Casimir bounds for Mn₇Fe₂ as a 9-site fragment of the triangular lattice

Sites 1, 3, 4, 5, 6, 8, 9 are Mn³⁺ (s = 2); sites 2, 7 are Fe³⁺ (s = 5/2). H = Σ J Sᵢ·Sⱼ over 14 bonds (model values, cm⁻¹):
J = 20 on 2–3, 2–4, 2–5, 4–7, 5–7, 7–8
J = 12 on 3–6, 6–8
J = 6 on 1–3, 3–5, 4–5, 5–6, 5–8, 8–9
Bound E₀, the lowest of its 2,812,500 energies, by splitting H into solvable pieces.

Bounds, including those in the coupled state's steps, are rounded outwards (lower ones down, upper ones up). Gaps, the slack and its shares come from the printed numbers.

If H is a sum of pieces, E₀ is at least the sum of their lowest eigenvalues. S(A) sums the spins on the sites A, so S(A)² = Σ s(s+1) + 2Σ Sᵢ·Sⱼ. Two such spins of sizes a and b, coupled to c (written a ⊗ b → c), have S(A)·S(B) = [c(c+1) − a(a+1) − b(b+1)]/2. Images are under (1 9)(2 7)(3 8).

Minimizing each bond, E₀ ≥ −6×6×2×(2 + 1) − 6×20×2×(5/2 + 1) − 2×12×2×(2 + 1) = −1200. That would need S₅·S(2,3,4,6,7,8) = −2×7 − 4×6 = −38, below its minimum −28.

A star is a site with some of its neighbours. A linear program shares the couplings among stars:
  6 S₃·S(1,2,5,6) ≥ −6×2×(17/2 + 1) = −114; likewise S₈·S(5,6,7,9)
  14 S₂·S(3,4,5) ≥ −14×(5/2)×(6 + 1) = −245; likewise S₇·S(4,5,8)
  6 S₄·S(2,5,7) ≥ −6×2×(7 + 1) = −96
  6 S₆·S(3,5,8) ≥ −6×2×(6 + 1) = −84
  6 S₅·S(2,7) ≥ −6×2×(5 + 1) = −72
Pairs in several pieces get their full J: 14 + 6 = 20 on 2–3, 2–4, 2–5; 2×6 = 12 on 3–6 (and pairs equivalent by symmetry). So E₀ ≥ −2×114 − 2×245 − 96 − 84 − 72 = −970. No weights do better: ⟨Sᵢ·Sⱼ⟩ = −4.5 on 1–3, 8–9; −5.5 on 2–3, 7–8; −6 on 2–4, 2–5, 4–7, 5–7; −4 on 3–5, 4–5, 5–6, 5–8; −5 on 3–6, 6–8 obeys all such inequalities at this energy. But it makes S(2,4,5)² = 20.75 + 2×(−2×6 − 4) = −11.25, below its minimum 0.75.

Adding triangles:
  8 S₂·S(3,4,5) ≥ −8×(5/2)×(6 + 1) = −140; likewise S₇·S(4,5,8)
  6 S₃·S(1,2,6) ≥ −6×2×(13/2 + 1) = −90; likewise S₈·S(6,7,9)
  6 S₆·S(3,5,8) ≥ −6×2×(6 + 1) = −84
  3 S(2,3,5)² ≥ 3×(1/2)×(3/2) = 2.25; likewise S(5,7,8)²
  1.5 S(2,4,5)² ≥ 1.5×(1/2)×(3/2) = 1.125; likewise S(4,5,7)²
  9 S₄·S(2,7) ≥ −9×2×(5 + 1) = −108
  3 S₅·S(2,7) ≥ −3×2×(5 + 1) = −36
Pairs in several pieces get their full J: 8 + 2×6 = 20 on 2–3; 9 + 8 + 3 = 20 on 2–4; 8 + 6 + 2×3 = 20 on 2–5; 2×6 = 12 on 3–6; 2×3 = 6 on 4–5 (and pairs equivalent by symmetry). Subtract the squares' s(s+1) terms, 9×8.75 + 18×6 = 186.75. So E₀ ≥ −2×140 − 2×90 − 84 + 2×2.25 + 2×1.125 − 108 − 36 − 186.75 = −868. Bicliques such as S(2,5)·S(3,4) gain nothing.

S(A)², S(B)² and S(A)·S(B) commute, so mixed pieces are solvable too, bonded or not:
  14 S₂·S(3,4,5) + 2 S(3,4,5)² is least at 5/2 ⊗ 6 → 7/2: 14×(−17.5) + 2×42 = −161 [2 images]
  6 S(2,7)·S(4,5) − S(4,5)² is least at 5 ⊗ 4 → 1: 6×(−24) − 20 = −164
  6 S₃·S(1,2,6) ≥ −6×2×(13/2 + 1) = −90; likewise S₈·S(6,7,9)
  6 S₆·S(3,5,8) + S(3,5,8)² is least at 2 ⊗ 6 → 4: 6×(−14) + 42 = −42
  −4 S₃·S₄ ≥ −4×2×2 = −16; likewise S₄·S₈
  −2 S₃·S₈ ≥ −2×2×2 = −8
Pairs in several pieces get their full J: 14 + 6 = 20 on 2–3, 2–4, 2–5; 4 − 4 = 0 on 3–4; 4 + 2 = 6 on 3–5; 2×6 = 12 on 3–6; 2 − 2 = 0 on 3–8; 2×4 − 2 = 6 on 4–5 (and pairs equivalent by symmetry). Subtract the squares' s(s+1) terms, 13×6 = 78. So E₀ ≥ −2×161 − 164 − 2×90 − 42 − 2×16 − 8 − 78 = −826.

Any state's mean energy bounds E₀ from above. A collinear state with 3, 4, 5, 8 down frustrates 3–5, 4–5, 5–8 and gives −6×100 − 2×48 − 3×24 + 3×24 = −696. In a coupled state Sᵢ acts as gᵢS(A) (projection theorem), with g = 1 at first. Joining A to B adds the energy K times the product S(A)·S(B), where K = Σ J gᵢgⱼ over the bonds between them:
  Align S(1,9) to 4: g = 1/2.
  Align S(2,6) to 9/2: g = 4/9 for s = 2 and 5/9 for s = 5/2.
  Align S(4,5,8) to 6: g = 1/3, inner bonds 2×6×4 = 48.
  S(4,5,8) with S₇, 6 ⊗ 5/2 → 7/2: product (15.75 − 42 − 8.75)/2 = −17.5, K = 3×20×(1/3) = 20, energy −350; g scales by (42 − 17.5)/15.75 = 14/9 and −5/9.
  S₃ with S(4,5,7,8), 2 ⊗ 7/2 → 11/2: product (35.75 − 6 − 15.75)/2 = 7, K = 6×(14/27) = 28/9, energy 196/9; g scales by (6 + 7)/35.75 = 4/11 and 7/11.
  S(2,6) with S(3,4,5,7,8), 9/2 ⊗ 11/2 → 1: product (2 − 24.75 − 35.75)/2 = −29.25, K = 20×(4/11)×(5/9) + 2×20×(98/297)×(5/9) + 12×(4/11)×(4/9) + 6×(98/297)×(4/9) + 12×(98/297)×(4/9) > 15.95211, energy < −466.599; g scales by (24.75 − 29.25)/2 = −9/4 and 13/4.
  S(1,9) with S(2…8), 4 ⊗ 1 → 3: product (12 − 20 − 2)/2 = −5, K = 6×(1/2)×(13/11) + 6×(1/2)×(637/594) = 1339/198, energy −6695/198.
So E₀ ≤ 48 − 350 + 196/9 − 466.599 − 6695/198 < −780.63, with S = 3.

method | certified E₀ | relative gap to −803.28
14 bonds | ≥ −1200.00 | 49%
+ 95 stars | ≥ −970.00 | 21%
+ 6 triangles | ≥ −868.00 | 8.1%
+ 6 bicliques | ≥ −868.00 | 8.1%
9 pieces as above | ≥ −826.00 | 2.8%
SDP, ⟨O†O⟩ ≥ 0 for O linear in the spins (21 moments, <0.1 s) | ≥ −1013.49 | 26%
SDP, O quadratic (372 moments, 0.3 s) | ≥ −805.06 | 0.22%
collinear | ≤ −696.00 | 13%
coupled | ≤ −780.63 | 2.8%
matrix-product state (80 multiplets kept, S = 3, 3 s) | ≤ −803.28 | 0

Uncertified ⟨Sᵢ·Sⱼ⟩, averaged over images, in the matrix-product state (coupled state in brackets): −4.22 (−2.82) on 1–3, −5.66 (−5.87) on 2–3, −5.77 (−5.60) on 2–4, −5.75 (−5.60) on 2–5, 3.77 (3.81) on 3–5, −4.59 (−4.51) on 3–6, 3.99 (4.00) on 4–5, −4.10 (−4.29) on 5–6. The last split's slack, −803.28 + 826 = 22.72, divides among its pieces by how far their means in that state (from unrounded correlations) exceed their minima:
piece | mean | minimum | share with images
6 S₃·S(1,2,6) | −86.86 | −90 | 28%
6 S(2,7)·S(4,5) − S(4,5)² | −158.1 | −164 | 26%
14 S₂·S(3,4,5) + 2 S(3,4,5)² | −158.36 | −161 | 23%
6 S₆·S(3,5,8) + S(3,5,8)² | −39.3 | −42 | 12%
−4 S₃·S₄ | −15.03 | −16 | 9%
−2 S₃·S₈ | −7.30 | −8 | 3%
Rounding makes the shares total 101%.